The lowest S level of four bosons on a centre of charge 8, by a homotopy in the repulsion

Four identical spinless bosons of unit mass and charge −1 move around a fixed charge Z = 8. In the continuum and in atomic units, H = Σᵢ(pᵢ²/2 − 8/rᵢ) + Σᵢ<ⱼ 1/rᵢⱼ. The sector S has L = 0 and even parity, with multiplets at E₁ ≤ E₂ ≤ …. Enclose E₁, starting from the fact that E₃ and the levels below it are at least what they would be without repulsion.

Bounds on energies are rounded outwards (lower ones down, upper ones up). Gaps and distances come from the printed numbers.

In lengths 1/Z, H/Z² = H₀ + λV, where H₀ is hydrogenic, V is the repulsion and λ = 1/Z. As V ≥ 0, each level eₖ(λ) rises with λ, so a lower bound proved at one λ holds at all larger ones. Near λ = 0:
k | configuration | eₖ(0) | slope
1 | 1s⁴ | −2 ≥ −2.00000 | 3.7500
2 | 1s³2s | −13/8 ≥ −1.62500 | 2.5705
3 | 1s³3s | −14/9 ≥ −1.55556 | 2.1908

Temple's inequality needs a lower bound on e₂ above the trial energy. To first order, e₁ passes e₂(0) at Z = 3.7500/0.37500 = 10.0. So we start higher, from ρ = e₃(0), and raise λ, if there's room, until the level beneath has nearly reached ρ. The Lehmann–Goerisch method, in ball arithmetic, then bounds all levels under ρ from below, and the best bound so far on the top one is the next ρ. The trial functions are sums of Gaussians exp(−Σ aᵢⱼ rᵢ·rⱼ), projected on S.

1. λ = 0.0273, with ρ = −1.55556 ≤ e₃. First order would put e₂ at −1.5548. With 280 Gaussians (220 s) the Ritz values are −1.89932 and −1.55615, and the lower bounds −1.89933 and −1.55732. The top Ritz value is 0.00059 below ρ, and the new bound on e₂ is 0.00117 below that.

So E₂ ≥ −1.55732Z² for every Z ≤ 36.6. The chain has kept 97% of the distance from e₂(0) to e₃(0). With this ρ, one vector of 240 Gaussians, reoptimized for each Z, gives the following, where gaps are relative to the upper bound's rise above e₁(0).
Z | e₁ ≤ | distance below ρ | e₁ ≥ | gap
7 | −1.510670 | −0.046650 | no bound | –
8 | −1.566768 | 0.009448 | −1.566801 | 0.0076%
9 | −1.611401 | 0.054081 | −1.611407 | 0.0015%
11 | −1.677885 | 0.120565 | −1.677888 | 0.00093%

For Z = 8, multiplying by 64 gives −100.27527 ≤ E₁ ≤ −100.27315 and E₂ − E₁ ≥ 0.60. The bare e₂(0) would have been 0.058 too low. No such chain can start above H₀'s continuum, which is no higher than −3/2 in this sector. To first order e₁ gets there at Z = 7.5.